Relaxation rate of a birth–death process with mate-limited reproduction

A count n = 0, 1, 2, … rises by one at rate b(n) = 50/(n² + 25) + 2n²/(n + 2) (cooperatively repressed production + mate-limited reproduction) and falls by one at rate d(n) = 0.25n(n + 1) + 8 min(n, 1) (recombination with an excess partner + service). Bound the generator's gap Δ, with no cut-off on n.

Bounds are rounded outwards (lower ones down, upper ones up), and the constant B in Hardy's inequality is rounded up. Percentages come from the printed bounds.

For any observable f, the differences f(n+1) − f(n) decay under a tridiagonal matrix whose row n is −d(n), a(n) = b(n) + d(n+1), −b(n+1). Constants drop out, so its lowest level is Δ. A positive trial vector with successive ratios v(n) gives Chen's Barta-type bound Δ ≥ inf κ(n), κ = a(n) − d(n)/v(n−1) − b(n+1)v(n).
With v = 1, κ = (n⁷ + 4n⁶ + 46n⁵ + 132n⁴ + 487n³ + 1848n² − 4250n − 700)/[2(n + 3)(n + 2)(n² + 2n + 26)(n² + 25)] for n ≥ 1, and runs 617/78, −0.134, 0.154, 0.518, 0.910, 1.32, …. Its least value is at n = 1, and gives no bound.
With v = 10/7, κ = (21n⁸ + 68n⁷ + 1346n⁶ + 3848n⁵ + 25647n⁴ + 84920n³ + 331122n² + 318500n + 1310800)/[280(n + 3)(n + 2)(n² + 2n + 26)(n² + 25)] for n ≥ 1, and runs 6.800, 0.8195, 0.8304, 1.009, 1.320, 1.765, …. Its least value is at n = 1, so Δ ≥ 0.819.

From π(n+1)/π(n) = b(n)/d(n+1), the equilibrium π runs 0.748, 0.176, 0.048, 0.016, 0.0063, 0.0027, …, with median 0. Hardy's inequality gives Δ ≥ 1/(4B), where B is the largest product of a tail's probability and the resistance Σ1/(πb) between it and the median. From the unrounded π, the largest is 0.0274 × 8.45 for n ≥ 3. So Δ ≥ 1/(4 × 0.232) ≥ 1.07.

To force κ ≥ x, take p(n) = b(n+1)v(n) from the pivots p(n) = a(n) − x − b(n)d(n)/p(n−1). Long values of b, d and a are shown to five digits, but used unrounded:
n | b | d | a | p at x = 2.4, rounded down | at 2.42, up
0 | 2 | 0 | 10.5 | 8.1 | 8.08
1 | 101/39 | 8.5 | 943/78 | 6.972 | 6.946
2 | 108/29 | 9.5 | 427/29 | 7.249 | 7.211
3 | 431/85 | 11 | 1536/85 | 7.976 | 7.916
4 | 806/123 | 13 | 5425/246 | 8.972 | 8.872
5 | 57/7 | 15.5 | 373/14 | 10.17 | 9.997
6 | 599/61 | 18.5 | 1941/61 | 11.55 | 11.23
7 | 3851/333 | 22 | 37.565 | 13.13 | 12.49
8 | 5946/445 | 26 | 43.862 | 15 | 13.63
9 | 8861/583 | 30.5 | 50.699 | 17.39 | 14.27
10 | 256/15 | 35.5 | 871/15 | – | 13.19
11 | 18.958 | 41 | 65.958 | – | 4.609
12 | 20.867 | 47 | 74.367 | – | −140.8
As p(9) ≥ b(10), continue with v = 1. Then κ(10 + j) − 2.4 ≥ (5j⁷ + 346j⁶ + 10322j⁵ + 171152j⁴ + 1688907j³ + 9776306j² + 29855570j + 34415000)/[10(j + 12)(j + 13)(j² + 20j + 125)(j² + 22j + 146)] ≥ 0, so Δ ≥ 2.4. The pivot −140.8 shows that a finite block has a level at or below 2.42, so Δ ≤ 2.42.

The same two tests, with x optimized:
pivots kept | tail v | Δ ≥ | Δ ≤ | width over the best upper bound | seconds
3 | 13/10 | 1.09 | 4.74 | 151% | 0.3
5 | 5/4 | 1.96 | 3.24 | 53% | 0.3
8 | 1 | 2.394 | 2.58 | 7.7% | 0.4
11 | 1 | 2.4073 | 2.433 | 1.1% | 0.3
14 | 1 | 2.41071 | 2.4128 | 0.087% | 0.3
16 | 1 | 2.41094 | 2.41123 | 0.012% | 0.4
19 | 1 | 2.41098 | 2.41100 | <0.001% | 0.3

So 2.41098 ≤ Δ ≤ 2.41100, a width of under 0.001% of the upper bound. Hardy reaches 44% of that bound, and v = 10/7 reaches 34%. The test function n has ⟨b⟩/Var n ≈ 2.30/0.643, about 1.48 times that bound (uncertified).